LiH₃⁵⁺ as two crossed pairs: a lower bound from the local energy, built term by term

An electron moves around these fixed nuclei, with positions (x, y, z) in bohr:
  1: charge 3 at (0.08, 0, 0.1)
  2: charge 1 at (−0.52, 0.6, −1.34)
  3: charge 1 at (−0.52, −0.6, −1.34)
  4: charge 1 at (−1.12, 0, 0.1)
E is the ground-state energy. In atomic units, without the constant repulsion between the nuclei, H = −∇²/2 + V, where V is the sum over the nuclei of −(charge)/(distance from the nucleus). Write Δ for ∇².
A variational calculation with many Gaussians gives E ≈ −6.567 (computed). The task is to prove a lower bound without a basis set.

Terms that are alike share a coefficient, and are written as sums:
  Σ is over all the nuclei
  Σ_A is over nucleus 1
  Σ_B is over nuclei 2 and 3
  Σ_C is over nucleus 4
  Σ_K is over the pair (1, 4), 1.2 apart
  Σ_L is over the pair (2, 3), 1.2 apart
  Σ_M is over the pairs (1, 2) and (1, 3), 1.7 apart
  Σ_N is over the pairs (2, 4) and (3, 4), 1.7 apart
  Σ_T is over the triple (1, 2, 3)
  Σ_U is over the triples (1, 2, 4) and (1, 3, 4)
Inside a sum, a, b and d are the electron's distances from the first, second and third nucleus. So |∇a| = 1 and Δa = 2/a, and c = ∇a·∇b is the cosine of the angle between the directions to the two nuclei. Also r² = x² + y² + z².

The local energy of φ = exp(−S) is
  W = Hφ/φ = V + ΔS/2 − |∇S|²/2.
For any state ψ, integration by parts gives ⟨ψ|H − W|ψ⟩ = ∫|∇ψ − ψ∇φ/φ|²/2 ≥ 0, so E ≥ inf W (Barta's inequality). Here S must be finite inside the region. It may have cusps, but no kink across a surface, which would add a delta function to W. W is concave in the coefficients of S, so optimizing them is a convex problem with one constraint for each configuration, and only a few constraints are active. Adding a multiple of f to S changes W at the rate Δf/2 − ∇S·∇f. It can raise the best bound by at most its coefficient times the sum of these rates, weighted by the active constraints' Lagrange multipliers. Limits are for ε → 0⁺. Where W diverges, the constraint is that its leading coefficient is not negative, and the rates are those of that coefficient. The rates use the printed coefficients. Multipliers and optimized values are only computed. The multipliers add up to 1, apart from those where W diverges, and negligible ones are left out. “Proved” means that W ≥ the bound was verified for all configurations by interval arithmetic on boxes, with 1/r as a coordinate far away, and with each pole bounded through its coefficient. Proved bounds are rounded down, and the gaps and their percentages come from the bounds and E as printed.

Start with S = α Σ_A(a) + β Σ_B(a) + γ Σ_C(a), a product of orbitals on all the nuclei. W's poles at the nuclei must not be negative, so α ≥ 3, β ≥ 1 and γ ≥ 1. But far away all the ∇a are parallel, so |∇S|² tends to at least 36, and the best bound is only −18. S needs each cusp only near its own nucleus.

Each new term comes from a scan of simple ones, with additive constants sized from the variational calculation. Every candidate in turn is added, with all the coefficients roughly optimized, and one is picked by how close its bound comes to the computed E, with a penalty for a long formula. The other candidates shown are sampled afterwards, favouring those that gain, but leaving out any that beat it or nearly tie. Pairs of the candidates shown are tried too, though some may be skipped. A pair is kept only if it looks clearly better than those tried that include the term picked and have no tiny coefficient. The search also tries dropping a term that it added earlier. These tries are reported only when they are adopted.

Round 1. About 370 candidates are tried for a term δf, including these:
  f = ln(Σ(exp(−3a))), for which, with m for the sum, ∇m = Σ((−3 exp(−3a))∇a), Δm = Σ((9 − 6/a) exp(−3a)) and Δf = Δm/m − |∇m|²/m².
  f = Σ_K(ab/(a + b)), Δf = Σ_K(2a/(b(a + b)) + 2b/(a(a + b)) + 2c/(a + b) − 2a(2 + c)/(a + b)² − 2b(2 + c)/(a + b)² + 4ab(1 + c)/(a + b)³).
  f = Σ_N((a − b)²), Δf = Σ_N(12 − 4a/b − 4b/a − 4c).
  f = ln(10 Σ_A(exp(−1.5a)) + Σ_B(exp(−1.5a)) + Σ_C(exp(−1.5a))).
With all the coefficients optimized again:
  f | best δ | bound
  ln(Σ(exp(−3a))) | −0.40 | −6.86
  Σ_K(ab/(a + b)) | 1.4 | −12.97
  Σ_N((a − b)²) | −0.18 | −9.50
  ln(10 Σ_A(exp(−1.5a)) + Σ_B(exp(−1.5a)) + Σ_C(exp(−1.5a))) | −2.0 | −6.68
Keep ln(10 Σ_A(exp(−1.5a)) + Σ_B(exp(−1.5a)) + Σ_C(exp(−1.5a))), so that S = α Σ_A(a) + β Σ_B(a) + γ Σ_C(a) + δ ln(10 Σ_A(exp(−1.5a)) + Σ_B(exp(−1.5a)) + Σ_C(exp(−1.5a))).
With δ = −2, γ = 0.05, β = 0.024 and α = 0.13, E ≥ −6.683 is proved, which leaves a gap of 0.12 to the computed E.
At the optimum, the active constraints are:
  (1) (−0.32, 0.39, −0.12), 0.60 from nucleus 1: multiplier 0.6
  (2) (0.27, 0, 0.2), 0.21 from nucleus 1: multiplier 0.4

Round 2. About 370 candidates are tried for a term ηf, including these:
  f = Σ_M((a − b)²), Δf = Σ_M(12 − 4a/b − 4b/a − 4c).
  f = Σ_K(1/(a + b)), Δf = Σ_K(−2/(a(a + b)²) − 2/(b(a + b)²) + 4(1 + c)/(a + b)³).
  f = Σ_L(1/(a² + b²)), Δf = Σ_L(−12/(a² + b²)² + 8a²/(a² + b²)³ + 8b²/(a² + b²)³ + 16abc/(a² + b²)³).
  f = ln(0.05 + r²), Δf = 6/(0.05 + r²) − 4r²/(0.05 + r²)².
  f = Σ_M(ln(a + b)), Δf = Σ_M(2/(a(a + b)) + 2/(b(a + b)) − 2(1 + c)/(a + b)²).
With all the coefficients optimized again:
  f | rates at (1), (2) | weighted sum | best η | bound
  Σ_M((a − b)²) | 12, −21 | −1.2 | −0.0056 | −6.677
  Σ_K(1/(a + b)) | 0.25, 1.2 | 0.63 | 0.075 | −6.650
  Σ_L(1/(a² + b²)) | −0.12, 0.43 | 0.1 | 0.019 | −6.680
  ln(0.05 + r²) | −4.6, −3.1 | −4 | −0.0060 | −6.660
  Σ_M(ln(a + b)) | −0.0039, −1.3 | −0.52 | −0.10 | −6.639
Keep Σ_M(ln(a + b)), so that S = α Σ_A(a) + β Σ_B(a) + γ Σ_C(a) + δ ln(10 Σ_A(exp(−1.5a)) + Σ_B(exp(−1.5a)) + Σ_C(exp(−1.5a))) + η Σ_M(ln(a + b)).
With η = −0.1, δ = −1.9, γ = 0.05, β = 0.083 and α = 0.363, E ≥ −6.643 is proved, which leaves a gap of 0.076.
At the optimum, the active constraints are:
  (1) (−0.25, 0, −0.33), 0.54 from nucleus 1: multiplier 0.415
  (2) (0.231, 0, 0.181), 0.17 from nucleus 1: multiplier 0.3
  (3) (−0.22, 0, 0.71), 0.68 from nucleus 1: multiplier 0.28
  (4) (−1.46, 0, 0.22), 0.36 from nucleus 4: multiplier 0.005

Round 3. About 370 candidates are tried for a term ζf, including these:
  f = Σ_B(a²/(0.5 + a)), Δf = Σ_B(6/(0.5 + a) − 6a/(0.5 + a)² + 2a²/(0.5 + a)³).
  f = Σ_K(ln(a + b)), Δf = Σ_K(2/(a(a + b)) + 2/(b(a + b)) − 2(1 + c)/(a + b)²).
  f = Σ_B(a²/(1 + a)), Δf = Σ_B(6/(1 + a) − 6a/(1 + a)² + 2a²/(1 + a)³).
  f = x/(0.2 + r²)², Δf = 24r²x/(0.2 + r²)⁴ − 20x/(0.2 + r²)³.
  f = ln(Σ_A(exp(−2.5a)) + Σ_B(exp(−2.5a)) + 0.5 Σ_C(exp(−2.5a))).
  f = Σ_T(ln(a + b + d)).
The rates are left out, because not all their weighted sums are reliable.
With all the coefficients optimized again:
  f | best ζ | bound
  Σ_B(a²/(0.5 + a)) | −0.13 | −6.635
  Σ_K(ln(a + b)) | −0.071 | −6.622
  Σ_B(a²/(1 + a)) | −0.063 | −6.635
  x/(0.2 + r²)² | −0.00016 | −6.638
  ln(Σ_A(exp(−2.5a)) + Σ_B(exp(−2.5a)) + 0.5 Σ_C(exp(−2.5a))) | 0.16 | −6.630
  Σ_T(ln(a + b + d)) | 0.050 | −6.634
Keep Σ_K(ln(a + b)), so that S = α Σ_A(a) + β Σ_B(a) + γ Σ_C(a) + δ ln(10 Σ_A(exp(−1.5a)) + Σ_B(exp(−1.5a)) + Σ_C(exp(−1.5a))) + η Σ_M(ln(a + b)) + ζ Σ_K(ln(a + b)).
With ζ = −0.07, η = −0.07, δ = −2, γ = 0.1, β = 0.0634 and α = 0.24, E ≥ −6.625 is proved, which leaves a gap of 0.058.
At the optimum, the active constraints are:
  (1) (0.41, 0, 0.31), 0.39 from nucleus 1: multiplier 0.52
  (2) (−0.36, 0, −0.22), 0.54 from nucleus 1: multiplier 0.48
  (3) (0.08 + ε, 0, 0.1), on nucleus 1: εW → α − 1.45δ + 1.2η + 0.833ζ − 3 (to three digits), multiplier 0.67

Round 4. About 370 candidates are tried for a term κf, including these:
  f = Σ_N((a − b)⁴), Δf = Σ_N(8(a − b)³/a − 8(a − b)³/b + 24(1 − c)(a − b)²).
  f = ln(Σ_A(exp(−3a)) + Σ_B(exp(−3a)) + 0.2 Σ_C(exp(−3a))).
  f = Σ_N(1/(a² + b²)), Δf = Σ_N(−12/(a² + b²)² + 8a²/(a² + b²)³ + 8b²/(a² + b²)³ + 16abc/(a² + b²)³).
  f = (x³ − 3xy²)/(0.2 + r²)³, Δf = −54x³/(0.2 + r²)⁴ + 162xy²/(0.2 + r²)⁴ + 48r²x³/(0.2 + r²)⁵ − 144r²xy²/(0.2 + r²)⁵.
With all the coefficients optimized again:
  f | rates at (1), (2), (3) | weighted sum | best κ | bound
  Σ_N((a − b)⁴) | 2.0, 6.0, 0 | 3.9 | 0.0017 | −6.617
  ln(Σ_A(exp(−3a)) + Σ_B(exp(−3a)) + 0.2 Σ_C(exp(−3a))) | 2.2, 2.6, −2.9 | 0.45 | 0.066 | −6.600
  Σ_N(1/(a² + b²)) | 1.0, −3.3, 0 | −1.1 | −0.0076 | −6.615
  (x³ − 3xy²)/(0.2 + r²)³ | −19, 36, 0 | 7.4 | 0.00013 | −6.622
Keep ln(Σ_A(exp(−3a)) + Σ_B(exp(−3a)) + 0.2 Σ_C(exp(−3a))), so that S = α Σ_A(a) + β Σ_B(a) + γ Σ_C(a) + δ ln(10 Σ_A(exp(−1.5a)) + Σ_B(exp(−1.5a)) + Σ_C(exp(−1.5a))) + η Σ_M(ln(a + b)) + ζ Σ_K(ln(a + b)) + κ ln(Σ_A(exp(−3a)) + Σ_B(exp(−3a)) + 0.2 Σ_C(exp(−3a))).
With κ = 0.066, ζ = −0.07, η = −0.07, δ = −2.23, γ = 0.088, β = 0.0604 and α = 0.098, E ≥ −6.6 is proved, which leaves a gap of 0.033.
At the optimum, the active constraints are:
  (1) (0.37, 0, 0.33), 0.37 from nucleus 1: multiplier 0.51
  (2) (−0.28, 0, −0.15), 0.44 from nucleus 1: multiplier 0.4
  (3) (−0.39, 0.48, −0.55), 0.81 from nucleus 2: multiplier 0.09
  (4) (0.08 + ε, 0, 0.1), on nucleus 1: εW → α − 1.45δ + 1.2η + 0.833ζ − 2.94κ − 3 (to three digits), multiplier 0.54

Round 5. About 360 candidates are tried for a term νf, including these:
  f = Σ_K((a − b)⁴), Δf = Σ_K(8(a − b)³/a − 8(a − b)³/b + 24(1 − c)(a − b)²).
  f = ln(Σ(1/(0.1 + a²))), for which, with m for the sum, ∇m = Σ((−2a/(0.1 + a²)²)∇a), Δm = Σ(8a²/(0.1 + a²)³ − 6/(0.1 + a²)²) and Δf = Δm/m − |∇m|²/m².
  f = z/(0.2 + r²)², Δf = 24r²z/(0.2 + r²)⁴ − 20z/(0.2 + r²)³.
  f = Σ_M(1/(0.2 + ab)), Δf = Σ_M(−2a/(b(0.2 + ab)²) − 2b/(a(0.2 + ab)²) − 2c/(0.2 + ab)² + 2a²/(0.2 + ab)³ + 2b²/(0.2 + ab)³ + 4abc/(0.2 + ab)³).
With all the coefficients optimized again:
  f | rates at (1), (2), (3), (4) | weighted sum | best ν | bound
  Σ_K((a − b)⁴) | −7.5, 4.8, 0.22, −6.9 | −5.6 | −0.0014 | −6.593
  ln(Σ(1/(0.1 + a²))) | 2.8, 2.1, 0.56, 0 | 2.3 | 0.0040 | −6.592
  z/(0.2 + r²)² | 1.2, 32, −3.9, 0 | 13 | 0.00033 | −6.596
  Σ_M(1/(0.2 + ab)) | 15, 5.1, 0.63, −84 | −36 | −0.00021 | −6.596
Keep ln(Σ(1/(0.1 + a²))), so that S = α Σ_A(a) + β Σ_B(a) + γ Σ_C(a) + δ ln(10 Σ_A(exp(−1.5a)) + Σ_B(exp(−1.5a)) + Σ_C(exp(−1.5a))) + η Σ_M(ln(a + b)) + ζ Σ_K(ln(a + b)) + κ ln(Σ_A(exp(−3a)) + Σ_B(exp(−3a)) + 0.2 Σ_C(exp(−3a))) + ν ln(Σ(1/(0.1 + a²))).
With ν = 0.004, κ = 0.06, ζ = −0.08, η = −0.08, δ = −2.2, γ = 0.098, β = 0.065 and α = 0.1455, E ≥ −6.594 is proved, which leaves a gap of 0.027.
At the optimum, the active constraints are:
  (1) (−0.27, 0, −0.14), 0.42 from nucleus 1: multiplier 0.38
  (2) (0.53, 0, 0.43), 0.56 from nucleus 1: multiplier 0.31
  (3) (0.21, 0, 0.19), 0.16 from nucleus 1: multiplier 0.2
  (4) (−0.37, 0.42, −0.55), 0.82 from nucleus 2: multiplier 0.1
  (5) (−0.06, 0, 0.05), 0.15 from nucleus 1: multiplier 0.01

Round 6. About 360 candidates are tried for a term τf, including these:
  f = (x³ − 3xy²)/(0.05 + r²)², Δf = −36x³/(0.05 + r²)³ + 108xy²/(0.05 + r²)³ + 24r²x³/(0.05 + r²)⁴ − 72r²xy²/(0.05 + r²)⁴.
  f = Σ_U(ln(a + b + d)).
  f = Σ_U(abd/(a + b + d)²).
  f = Σ_N(ab/(1 + a + b)), Δf = Σ_N(2a/(b(1 + a + b)) + 2b/(a(1 + a + b)) + 2c/(1 + a + b) − 2a(2 + c)/(1 + a + b)² − 2b(2 + c)/(1 + a + b)² + 4ab(1 + c)/(1 + a + b)³).
With all the coefficients optimized again:
  f | rates at (1), (2), (3), (4), (5) | weighted sum | best τ | bound
  (x³ − 3xy²)/(0.05 + r²)² | 71, −6.5, −50, −2.8, 29 | 15 | 0.000068 | −6.5917
  Σ_U(ln(a + b + d)) | 3.7, −3.3, −1.2, 0.44, 6.9 | 0.26 | 0.021 | −6.5892
  Σ_U(abd/(a + b + d)²) | −0.29, −0.57, 1.0, −0.21, 1.2 | −0.096 | −0.012 | −6.5917
  Σ_N(ab/(1 + a + b)) | 2.2, −2.4, −2.0, 0.72, 2.7 | −0.21 | −0.037 | −6.5868
Keep Σ_N(ab/(1 + a + b)), so that S = α Σ_A(a) + β Σ_B(a) + γ Σ_C(a) + δ ln(10 Σ_A(exp(−1.5a)) + Σ_B(exp(−1.5a)) + Σ_C(exp(−1.5a))) + η Σ_M(ln(a + b)) + ζ Σ_K(ln(a + b)) + κ ln(Σ_A(exp(−3a)) + Σ_B(exp(−3a)) + 0.2 Σ_C(exp(−3a))) + ν ln(Σ(1/(0.1 + a²))) + τ Σ_N(ab/(1 + a + b)).
With τ = −0.04, ν = 0.003, κ = 0.057, ζ = −0.072, η = −0.082, δ = −2.18, γ = 0.115, β = 0.0735 and α = 0.16, E ≥ −6.5874 is proved, which leaves a gap of 0.020.

In all, S = 0.16 Σ_A(a) + 0.0735 Σ_B(a) + 0.115 Σ_C(a) − 2.18 ln(10 Σ_A(exp(−1.5a)) + Σ_B(exp(−1.5a)) + Σ_C(exp(−1.5a))) − 0.082 Σ_M(ln(a + b)) − 0.072 Σ_K(ln(a + b)) + 0.057 ln(Σ_A(exp(−3a)) + Σ_B(exp(−3a)) + 0.2 Σ_C(exp(−3a))) + 0.003 ln(Σ(1/(0.1 + a²))) − 0.04 Σ_N(ab/(1 + a + b))
gives E ≥ −6.5874. The gap is 0.31% of the binding energy, −E.